A Delsarte–Yudin test of an eigenspace embedding of the Johnson graph J(11, 3) as a ground state of 1/r² on S⁴³

N = 165 classical particles lie on the unit sphere in ℝ⁴⁴, and r is the chord between two. The energy E sums 1/r² over all 13530 pairs, and E₀ is its minimum. The candidate is the vertices of the Johnson graph J(11, 3), which is distance-regular with intersection array {24, 14, 6; 1, 4, 9}, projected on the eigenspace 4 of its adjacency matrix and normalized.

Bounds are rounded outwards (lower ones down, upper ones up). Unlike other decimals, differences from a bound (also as percentages) use its printed value, and shares of the slack are rounded so that they add up.

A vertex has 24, 84, 56 others at graph distances 1, 2, 3. The eigenvalue equation for the inner products t_i at distance i reads 24t₁ = 4, 1 + 9t₁ + 14t₂ = 4t₁, 4t₁ + 14t₂ + 6t₃ = 4t₂, so they are 1/6, −11/84, 3/28. Their squares sum to 15/4 over all vertices, which confirms the dimension 165/(15/4) = 44.

With t = x·y = 1 − r²/2, a pair has f(t) = 1/(2 − 2t). The zonal polynomials of S⁴³ are P₁ = t, P₂ = (44t² − 1)/43, P₃ = (46t³ − 3t)/43, P₄ = (736t⁴ − 92t² + 1)/645, P₅ = (160t⁵ − 32t³ + t)/129, … Decimals are calculated from unrounded values, and then rounded.
t | partners n | f | P₂ | P₃ | P₄ | P₅
−11/84 | 84 | 42/95 | −433/75852 | 0.0067339 | −0.00056004 | −0.00050584
3/28 | 56 | 14/25 | −97/8428 | −2907/471968 | 157/2477832 | 0.00054297
1/6 | 24 | 3/5 | 2/387 | −31/4644 | −16/10449 | 19/62694
So E/N = ½ Σ n f = 19688/475. The candidate's structure factors S_k = 1 + Σ n P_k are S₁ = 0, S₂ = 0, S₃ = 160885/151704, S₄ = 732535/796446, S₅ = 0.99519, so it's a 2-design. Any configuration's S_k are sums of squares, and for h = Σ c_k P_k,
2E/N = 165c₀ − h(1) + Σ n (f − h) + Σ_(k≥1) c_k S_k.
A bound needs h ≤ f and c₁, c₂, … ≥ 0.

Interpolating f at its own −11/84, −11/84, 3/28, 3/28, 1/6, 1/6 gives Newton coefficients 42/95, 3528/9025, 98784/225625, 0.490363, 0.588435, 0.706122, and h = 0.512114 + 0.537029 P₁ + 0.550542 P₂ + 0.593203 P₃ + 0.442012 P₄ + 0.569311 P₅. It proves E₀/N ≥ 40.647, and misses the candidate by (c₃S₃ + c₄S₄ + c₅S₅)/2 ≈ 0.801.

In an ideal 3-design, the 164 partners would have Σt = −1, Σt² = 11/4, Σt³ = −1. Gauss quadrature puts them at the roots of 480t² + 172t − 7, that is at −0.3952, 0.0369, with weights 16.32, 147.68. Let h touch f nearby. The divided differences of f at −1/3, −1/3, 0, 0 are
order 0: 3/8, 3/8, 1/2, 1/2
order 1: 9/32, 3/8, 1/2
order 2: 9/32, 3/8
order 3: 9/32
Newton's products expand as
t + 1/3 = 1/3 + P₁
(t + 1/3)² = 53/396 + (2/3) P₁ + (43/44) P₂
(t + 1/3)²t = 1/66 + (73/414) P₁ + (43/66) P₂ + (43/46) P₃
So h = 719/1408 + (763/1472) P₁ + (645/1408) P₂ + (387/1472) P₃. The slack f − h = (9/32)(t + 1/3)²t²/(1 − t) is nonnegative on [−1, 1). Hence E₀/N ≥ (165c₀ − h(1))/2 = (165 × 719/1408 − 7/4)/2, and
41.253 ≤ E₀/N ≤ 41.449.

These bounds differ by 0.196, which is 36% of the 0.552 saved over random positions. Of the slack, 3.8% comes from t = −11/84, 10.1% from t = 3/28, 14.4% from t = 1/6 and 71.7% from S₃.

Lower degrees give 40.75 (degree 1, contacts at −0.006) and 41.09 (degree 2, contacts at −1, 0.011).